Entropy of multiple bonds with restricted valence on the square lattice

Each edge of the infinite square lattice has a bond order from 0 to 2, and the four orders at a vertex must sum to 1, 4 or 5. All such assignments have weight 1. Bound κ = lim Z^(1/N), where Z sums these weights on a rectangle of N vertices, with the outgoing edges free. The entropy per vertex is ln κ.

Bounds are rounded outwards (lower ones down, upper ones up), and the gaps between them come from the printed numbers.

Let λₙ and μₙ be the growth factors of Z per row on an open strip and on a cylinder, with rows of n vertices. Building Z column by column instead uses a matrix S that is symmetric, because the weights are mirror symmetric. Rayleigh's principle for S, with half of a strip as trial vector, gives κ^(n−m) ≥ λₙ/λₘ for even m < n, and tr Sⁿ gives κⁿ ≤ μₙ for even n (Calkin–Wilf).

Each growth factor is the top eigenvalue of a transfer matrix T, in which a row stands for the n edges that lead to the next. Rows equivalent under spatial symmetry form one class. Entry (i, j) sums the weights of all rows of class j that can follow one of class i. Rows that are forbidden, or that nothing can follow, are left out.

With no vertices a row is one free edge, so λ₀ = 3.
Strip of 1, on 0, 1, 2: T = [3 4 5; 4 5 5; 5 5 3] has the characteristic factor x³ − 11x² − 27x + 3, so λ₁ ≈ 13.051.
Strip of 2, on 00, 01, 02, 11, 12, 22: T = [3 8 10 6 14 9; 4 11 12 7 15 8; 5 12 12 6 11 4; 6 14 12 9 16 9; 7 15 11 8 13 6; 9 16 8 9 12 5] maps (21, 24, 21, 28, 25, 25) to (1208, 1371, 1188, 1591, 1437, 1418), so 1188/21 ≤ λ₂ ≤ 1208/21. Numerically, λ₂ ≈ 57.057.
Cylinder of 2, joined both ways round, on 00, 01, 02, 11, 12, 22: T = [3 2 0 4 4 5; 1 4 4 2 5 3; 0 4 7 0 4 0; 4 4 0 5 6 5; 2 5 4 3 5 2; 5 6 0 5 4 3] maps (40, 36, 23, 52, 40, 49) to (805, 727, 465, 1049, 806, 983), so 983/49 ≤ μ₂ ≤ 465/23. Numerically, μ₂ ≈ 20.150.
Strip of 3, on 000, 001, 002, 010, 011, 012, 020, 021, 022, 101, 102, 111, 112, 121, 122, 202, 212, 222: T = [3 8 10 4 12 14 5 14 18 6 14 9 22 9 24 8 13 16; 4 11 12 6 16 17 7 18 20 7 14 11 22 12 28 8 10 15; 5 12 11 7 17 16 9 20 20 6 11 9 14 12 22 5 4 8; 4 12 14 5 14 18 5 12 16 9 22 9 24 7 18 13 16 12; 6 16 17 7 18 20 6 15 18 11 22 12 28 9 23 10 15 15; 7 17 16 9 20 20 8 18 18 9 14 12 22 11 23 4 8 11; 5 14 18 5 12 16 3 6 8 9 24 7 18 3 8 16 12 5; 7 18 20 6 15 18 3 7 10 12 28 9 23 4 11 15 15 8; 9 20 20 8 18 18 4 10 10 12 22 11 23 6 13 8 11 7; 6 14 12 9 22 18 9 24 24 8 16 13 20 16 30 9 9 12; 7 14 11 11 22 14 12 28 22 8 14 10 13 15 20 6 5 5; 9 22 18 9 24 24 7 18 22 13 20 16 30 12 30 9 12 16; 11 22 14 12 28 22 9 23 23 10 13 15 20 15 27 5 5 10; 9 24 24 7 18 22 3 8 12 16 30 12 30 5 16 12 16 12; 12 28 22 9 23 23 4 11 13 15 20 15 27 8 19 5 10 10; 8 16 10 13 20 8 16 30 16 9 12 9 10 12 10 4 4 1; 13 20 8 16 30 16 12 30 22 9 10 12 10 16 20 4 1 5; 16 30 16 12 30 22 5 16 14 12 10 16 20 12 20 1 5 8] maps (40, 45, 39, 43, 51, 47, 35, 43, 43, 51, 44, 59, 54, 52, 52, 38, 47, 50) to (9935, 11289, 9747, 10800, 12659, 11661, 8712, 10647, 10778, 12788, 11011, 14753, 13403, 12958, 12963, 9515, 11826, 12572), so 10647/43 ≤ λ₃ ≤ 11826/47. Numerically, λ₃ ≈ 249.53.
Cylinder of 3, on 000, 001, 002, 011, 012, 022, 111, 112, 122, 222: T = [1 6 3 6 12 12 5 9 15 4; 2 5 5 9 18 11 3 11 12 4; 1 5 9 7 18 6 1 9 6 3; 2 9 7 10 18 11 5 12 13 4; 2 9 9 9 17 7 4 10 9 3; 4 11 6 11 14 8 5 8 8 1; 5 9 3 15 24 15 4 12 12 4; 3 11 9 12 20 8 4 11 10 4; 5 12 6 13 18 8 4 10 9 3; 4 12 9 12 18 3 4 12 9 4] maps (41, 44, 35, 50, 43, 42, 57, 50, 48, 48) to (3377, 3652, 2891, 4160, 3572, 3463, 4714, 4168, 4007, 3959), so 3377/41 ≤ μ₃ ≤ 4007/48. Numerically, μ₃ ≈ 83.014.

Each eigenvalue lies between a Rayleigh quotient and the largest ratio (Tv)ᵢ/vᵢ of a positive vector (Collatz–Wielandt), and what follows uses those enclosures unrounded, or the exact values. The table skips some odd n, takes the best m, and gives the least gap so far in ln κ over the entropy, Δ ≈ 1.48 per vertex.
n | m | κ ≥ | κ ≤ | gap/Δ | time
1 | 0 | 4.3503 | – | – | <0.01 s
2 | 0 | 4.3610 | 4.4889 | 2.0% | <0.01 s
3 | 2 | 4.3732 | – | 1.8% | <0.01 s
4 | 2 | 4.3733 | 4.3759 | 0.040% | <0.01 s
5 | 4 | 4.3734 | – | 0.039% | <0.01 s
6 | 4 | 4.373495 | 4.373588 | 0.0014% | 0.01 s
8 | 6 | 4.3734984 | 4.3735028 | 6.8×10⁻⁵% | 0.1 s
10 | 8 | 4.37349846 | 4.37349871 | 3.9×10⁻⁶% | 1 s
12 | 10 | 4.373498471 | 4.373498486 | 2.3×10⁻⁷% | 14 s

Parity matters here: μ₃^(1/3) = 4.362 is below κ. The trial vector may also weight the states 0, 1, 2 along each side of the strip: (10, 12, 11) lifts √(λ₂/λ₀) from 4.3610 to 4.3701, and (7, 10, 8) lifts √(λ₄/λ₂) from 4.3733579 to 4.3734892.

Altogether 1.4755632542 ≤ ln κ ≤ 1.4755632578. With activities exp(∓0.0002/2) for state 2, μ₁₂ gives κ ≤ 4.373212223 and κ ≤ 4.373784774. By convexity, with κ ≥ 4.373498471, its share ρ of the edges obeys 0.327263 ≤ ρ ≤ 0.327306.